A two-dimensional donor in a disc with a magnetic field and a Robin wall: Temple and Lehmann bounds

In effective atomic units, H = ½(−i∇ + A)² − 1/r acts in the 2D continuum region r < 5, with ∂ψ/∂r = −½ψ at r = 5. The vector potential A_φ = 0.125r describes a uniform field B = 0.25. States go as e^(imφ). Enclose E, the second level with m = 1. Levels are counted within that sector.

Bounds, including intermediate ones, are rounded outwards (lower ones down, upper ones up). Gaps and percentages come from the printed numbers.

If E < ρ ≤ E₃, the third level, then (H − E)(H − ρ) ≥ 0. That gives Temple's E ≥ ⟨H⟩ − variance/(ρ − ⟨H⟩) whenever ⟨H⟩ < ρ. Here ½(m/r + A_φ)² = 0.5/r² + 0.125 + 0.0078125r². A polynomial with two nodes whose local energy Hψ/ψ is proved to exceed 1.181 shows that E₃ does too. Rounding down, take ρ = 1.18.

Put r = 5x and write the radial function as r f(x). On 0 < x < 1,
  Hf = [−64x f″ − 192f′ − (640 − 400x − 625x³)f]/(3200x).
The measure is x³ dx, and f needs f′(1) = −(7/2)f(1). The first three basis functions are
  f₁ = 9 − 7x,  Hf₁ = −(69/50)/x + 101/40 − (7/8)x + (225/128)x² − (175/128)x³
  f₂ = 11x − 9x²,  Hf₂ = −(33/50)/x − 19/25 + (127/40)x − (9/8)x² + (275/128)x³ − (225/128)x⁴
  f₃ = 13x² − 11x³,  Hf₃ = −52/25 + (7/10)x + (153/40)x² − (11/8)x³ + (325/128)x⁴ − (275/128)x⁵
i, j | ⟨fᵢ, fⱼ⟩ | ⟨fᵢ, Hfⱼ⟩ | ⟨Hfᵢ, Hfⱼ⟩
1, 1 | 193/60 | 14167/76800 | 29783167/245760000
1, 2 | 37/15 | 335161/1344000 | 2576951/18923520
2, 2 | 337/168 | 121619/384000 | ≈0.165616314
1, 3 | 111/56 | 2098163/8064000 | ≈0.138109674
2, 3 | 47/28 | 334627/1008000 | ≈0.182863618
3, 3 | 521/360 | 11563/32256 | 63072959/286720000

The 2×2 secular equation ε² − 0.430792ε − 0.0102296 ≈ 0 has roots −0.022564 and 0.45336 (rounded up), so E ≤ 0.45336. Lehmann's vector, which maximizes the Temple bound, is near
  f = 2f₁ − 3f₂ = 18 − 47x + 27x²,
  Hf = −(39/50)/x + 733/100 − (451/40)x + (441/64)x² − (1175/128)x³ + (675/128)x⁴,
with ⟨H⟩ ≈ 0.45128 and variance 0.05476. Subtracting 0.05476/0.7287 ≈ 0.07515 gives E ≥ 0.3761.
The 3×3 secular equation ε³ − 1.62046ε² + 0.435885ε + 0.0181460 ≈ 0 has roots −0.036551, 0.39265 and 1.2644 (rounded up), so E ≤ 0.39265. Lehmann's vector is near
  f = 20f₁ − 43f₂ + 18f₃ = 180 − 613x + 621x² − 198x³,
  Hf = (39/50)/x + 2287/50 − (5657/40)x + (24381/160)x² − (18493/128)x³ + (15525/128)x⁴ − (2475/64)x⁵,
with ⟨H⟩ ≈ 0.396266 and variance 0.003285. Subtracting 0.003285/0.7837 ≈ 0.004192 gives E ≥ 0.39207.

More polynomials close the gap, which is given relative to Δ = E₃ − E ≈ 0.789:
functions | Ritz upper | Temple with Ritz's vector | Lehmann lower | gap/Δ | seconds
2 | 0.454 | 0.373 | 0.376 | 0.099 | 0.002
3 | 0.39265 | 0.39057 | 0.39212 | 6.7e-4 | 0.004
4 | 0.39241 | 0.39103 | 0.39215 | 3.3e-4 | 0.005
5 | 0.3922053 | 0.3921606 | 0.3921993 | 7.6e-6 | 0.006
7 | 0.39220117 | 0.39220092 | 0.39220103 | 1.8e-7 | 0.01
9 | 0.39220115295 | 0.39220115261 | 0.39220115274 | 2.7e-10 | 0.02

At ρ = 1.18, raising the lower bound from 0.39212 to 0.39220115274 closes 15% of the 3-function gap.

Local-energy bounds on the same level as the outer wall moves:
outer wall's r | lower | upper
3.5 | 0.77174 | 0.77175
4.5 | 0.46396 | 0.46397
5 | 0.39220 | 0.39221
6.5 | 0.31521 | 0.31522